The transverse-field Ising model on an 8-site fragment of the face-centred cubic lattice, at Γ = 2

With Pauli matrices on 8 sites, H = C − Γ Σ Xᵢ and C = Σ J ZᵢZⱼ over 14 bonds:
J = 1 on 1–3, 1–4, 1–5, 1–6, 1–7, 2–4, 2–6, 3–7, 4–6, 4–7, 4–8, 5–6, 6–7, 7–8
Bound the lowest energy E₀.

Bounds are rounded outwards (lower ones down, upper ones up), and the values g(b) are rounded down before they are summed. Errors come from the printed bounds.

C is least, −6, in 16 configurations, such as {3,4,6} down, which frustrates 1–5, 1–7, 4–6, 7–8. So −6 − 8×2 = −22 ≤ E₀ ≤ −16, the energy with every X = 1. Give each site half of its bonds' energy, of size at most ½Σ|J|. Xᵢ anticommutes with that, so E₀ ≥ −4×√(2² + 1²) − 4×√(2² + 2.5²) ≥ −21.751. That ignores frustration. Sharing out only 0.45C, and bounding the rest by C's minimum, E₀ ≥ −0.55×6 − 4×√(2² + 0.45²) − 4×√(2² + 1.125²) ≥ −20.679.

No off-diagonal element is positive, so E₀ ≥ min Hψ/ψ over configurations, for any ψ > 0 (Barta). Take ψ = r^(C/2) with r = 0.828. If flipping site i raises C by 2bᵢ, then Hψ/ψ = Σ g(bᵢ) with g(b) = −b/2 − 2×0.828ᵇ, which is at least −3.279 at b = 5, −2.636 at 3, −2.372 at 2, −2.156 at 1, −2 at 0, −1.916 at −1, −1.918 at −2, −2.024 at −3, −2.639 at −5. The worst configuration at each value of C:
C | configurations | down spins of the worst | Hψ/ψ
−6 | 16 | {3,4,6} | 2g(3) + 2g(2) + 2g(1) + 2g(0) ≥ −18.328
−4 | 32 | {3,4,5} | g(5) + 2g(2) + g(1) + 2g(0) + 2g(−1) ≥ −18.011
−2 | 66 | {1,6} | 2g(3) + g(2) + 2g(0) + 2g(−1) + g(−2) ≥ −17.394
0 | 64 | {1,2} | g(5) + g(2) + 2g(0) + 2g(−1) + g(−2) + g(−3) ≥ −17.425
2 | 24 | {2,3,5} | 3g(2) + 2g(−1) + g(−2) + 2g(−3) ≥ −16.914
4 | 32 | {1} | g(5) + 2g(0) + 2g(−2) + 3g(−3) ≥ −17.187
6 | 12 | {2,5} | 2g(2) + g(−1) + 2g(−2) + 2g(−3) + g(−5) ≥ −17.183
10 | 8 | {2} | g(2) + 3g(−2) + 2g(−3) + 2g(−5) ≥ −17.452
14 | 2 | {} | 4g(−2) + 4g(−5) ≥ −18.228
So Barta's bound is E₀ ≥ −18.328.

The eigenvector certifies −17.32937 ≤ E₀ ≤ −17.32936. It has mean X ≈ 0.93, and weight ≈ 0.21 on the 16 minima of C. Optimized Barta and Rayleigh bounds, with sizes counted after symmetry, and errors from that upper end relative to the 1.32936 that it gains below −16:
  log ψ ∝ C (1 parameter): −18.314 (74%) and −17.295 (2.6%)
  a weight per bond (3 parameters): −18.024 (52%) and −17.306 (1.8%)
  + ZᵢZⱼ at distance 2 (5 parameters): −17.494 (12%) and −17.3280 (0.10%)
  + all ZᵢZⱼ (6 parameters): −17.423 (7.0%) and −17.32890 (0.035%)
  + any function of each bᵢ (9 parameters): −17.358 (2.2%) and −17.32930 (<0.01%)
Minimizing ⟨H⟩ subject only to ⟨O†O⟩ ≥ 0 needs no enumeration. It gives −17.400 (5.3%; 20 moments) with O spanned by 1 and single Paulis, −17.400 (5.3%; 39 moments) with bond ZZ too and −17.33000 (0.048%; 185 moments, 0.2 s) with all bond strings.

The two simple lower bounds at other fields, each retuned, with wC shared out among the sites and the rest bounded by C's minimum:
Γ | w | anticommutation ≥ | r | Barta ≥ | E₀ ≤
0.25 | 0.05 | −7.84 | 0.562 | −7.03 | −6.64
1 | 0.25 | −13.35 | 0.74 | −11.39 | −10.31
3 | 0.7 | −28.02 | 0.8711 | −25.75 | −24.94
10 | 1 | −81.44 | 0.9539 | −80.64 | −80.32